The quadrupole moment Θ_xx of triplet H₂CMg from energy bounds alone

H₂CMg is planar (yz), with C–Mg in that order along the twofold axis z. It has C–H = 1.10 Å, C–Mg = 2.09 Å and ∠HCMg = 125°. Ĥ is the Coulomb Hamiltonian of 8 electrons (12 more are frozen) in 8 orbitals: 5a₁² 2b₂² 6a₁² 7a₁¹ 2b₁¹ of Hartree–Fock (ROHF) in cc-pVDZ, and the lowest 3 of the 5 virtual combinations closest to the ANO-RCC-MB space. Its rounded integrals define a finite-basis problem, not the continuum one. Energies are in mEh, with totals counted from E(ROHF) = −238.566 Eh. The spin-averaged Fock levels are 5a₁ −825 (57% on C), 2b₂ −512 (54% on C), 6a₁ −400 (68% on C), 7a₁ −106 (95% on Mg), 2b₁ −85 (91% on C), 3b₂ 85 (99% on Mg), 3b₁ 123 (91% on Mg) and 8a₁ 273 (71% on Mg). Percentages are uncertified weights of orbitals on sets of like atoms and, below, of vectors in excitations i → a of the ROHF determinant (only the largest are listed).

ψ is the lowest of 592 ³B₁ states (in C₂v), and A is the quadrupole moment Θ_xx, ½Σq(3x² − r²) over all charges q, about the centre of nuclear charge (in ea₀²). Operators are projected on these states. Enclose ⟨A⟩ in ψ from the concavity of the lowest energy of Ĥ + λA, using a sharp floor under the second level and these trial states, found anew at each λ in fixed orbitals: configuration interaction truncated by excitation rank. Bounds are rounded outwards. Widths are taken from the printed bounds; other table entries, intermediate steps and diagnostics use unrounded values.

As exceptions, the worked example's bounds on ⟨A⟩, its δ, each λ* and ratios quoted in the text come from the printed numbers. The Ritz bound U is rounded up, and Temple's L down.

Shell by shell, ROHF gives −27.764 (nuclei and frozen electrons) + 2×4.191 (5a₁) + 2×5.291 (2b₂) + 2×2.139 (6a₁) + 5.390 (7a₁) + 0.357 (2b₁) ≈ 1.22. A's spectrum lies between A₋ = −32.7 and A₊ = 16.9. With ψ as a trial state, the lowest ³B₁ level of Ĥ + λ(A − 1.2) obeys E₀(λ) ≤ E₀(0) + λ(⟨A⟩ − 1.2). So ⟨A⟩ is enclosed by a Ritz bound U ≥ E₀(0) and Temple's L = E − σ²/(β − E) ≤ E₀(±λ), where E and σ are a trial state's mean energy and spread. β is the second level (at λ = 0, 56% 6a₁ → 7a₁) rounded down, and is proved by an untimed Cholesky factorization after lifting the lowest state. λ is in mEh per ea₀².

CISD (91 functions) has U = −16.05. At λ = 5, L = −20.658 − 26.854²/(116 + 20.658) ≈ −25.94, so ⟨A⟩ ≥ 1.2 + (−25.94 + 16.05)/5 ≈ −0.8. At λ = −10, L = −18.617 − 29.243²/(124 + 18.617) ≈ −24.62, so ⟨A⟩ ≤ 1.2 + (−16.05 + 24.62)/10 ≈ 2.1.
λ | E | σ | β | L | ⟨A⟩
−50 | −142.33 | 88.7 | −93 | −301.70 | ≤ 7.0
−20 | −32.11 | 32.7 | 88 | −41.04 | ≤ 2.5
−10 | −18.62 | 29.2 | 124 | −24.62 | ≤ 2.1
−5 | −15.68 | 27.5 | 132 | −20.81 | ≤ 2.2
−2 | −15.45 | 26.7 | 133 | −20.26 | ≤ 3.4
0 | −16.05 | 26.4 | 131 | −20.79 | –
1 | −16.60 | 26.3 | 130 | −21.32 | ≥ −4.1
2 | −17.32 | 26.3 | 127 | −22.12 | ≥ −1.9
5 | −20.66 | 26.9 | 116 | −25.94 | ≥ −0.8
10 | −30.79 | 30.4 | 88 | −38.59 | ≥ −1.1
20 | −75.42 | 53.6 | −23 | −130.15 | ≥ −4.6

Summed over excited states, the uncertified curvature −E₀″(0) is χ = 2×2.63²/183 (68% 2b₁ → 3b₁) + 2×2.01²/285 (51% 6a₁ 7a₁ → 2b₁ 3b₁) + 2×2.08²/406 (30% 6a₁ 7a₁ → 3b₁²) + 2×1.70²/446 (64% 6a₁ → 8a₁) + … ≈ 0.171. If the uncertainty δ = U − L(0) = 4.74 and χ stayed constant, ±λ would give a width of 2δ/λ + χλ, which is least, 2.5, at λ* = √(9.48/0.171) ≈ 7.4. Of the actual 2.9, rounding aside, about 52% comes from the errors of L, 42% from curvature and the rest from the error of U.

For each trial space, trying round λ in a range set by λ*, the excitation gap and A's spread, and with the width in units of 0.483, the distance from ROHF's 1.223 to the uncertified true 0.740:
trial | dimension | ms each | δ | λ* | best λ tried | lower | upper | width
ROHF | 1 | <0.1 | 91 | 33 | ±10 | −15 | 13 | 58
CIS | 14 | 0.2 | 83 | 31 | 10, −20 | −14 | 6 | 41
CISD | 91 | 0.3 | 4.7 | 7.4 | 5, −10 | −0.8 | 2.1 | 6.0
CISDT | 288 | 2 | 0.13 | 1.2 | ±1 | 0.51 | 0.95 | 0.91
CISDTQ | 502 | 8 | 0.0076 | 0.30 | ±0.2 | 0.68 | 0.80 | 0.25

From CISD to CISDTQ, δ shrinks 620-fold and the width 24-fold. The ROHF value, 1.223, is first excluded by CISDT, and CISDTQ proves that correlation in this space lowers ⟨A⟩ by 0.42 to 0.55 ea₀². ⟨A⟩ is positive, as CISDT is the first to prove. Of the uncertified shift, −0.483, changes of occupation (chiefly 6a₁ −0.036, 2b₁ −0.006, 3b₂ +0.008, 3b₁ +0.017 and 8a₁ +0.024) supply −0.096. The other −0.387 is off-diagonal, A_pq times the density matrix, with its largest terms from 7a₁–8a₁ (2×3.21×(−0.0380) ≈ −0.24), 2b₁–3b₁ (2×2.03×(−0.0295) ≈ −0.12) and 6a₁–8a₁ (2×1.88×(−0.0168) ≈ −0.063).

Varying C–Mg, with new orbitals, CISDTQ gives:
C–Mg | ROHF value | β − U | δ | λ | lower | upper
1.80 Å | 1.32 | 178 | 0.0067 | ±0.2 | 0.871 | 0.969
2.09 Å | 1.22 | 148 | 0.0076 | ±0.2 | 0.68 | 0.80
2.40 Å | 1.08 | 112 | 0.0089 | ±0.2 | 0.37 | 0.51
2.80 Å | 0.65 | 76 | 0.011 | ±0.2 | −0.35 | −0.17

So ⟨A⟩ falls at each step from 1.80 Å to 2.80 Å, and it has opposite signs at 2.40 Å and 2.80 Å.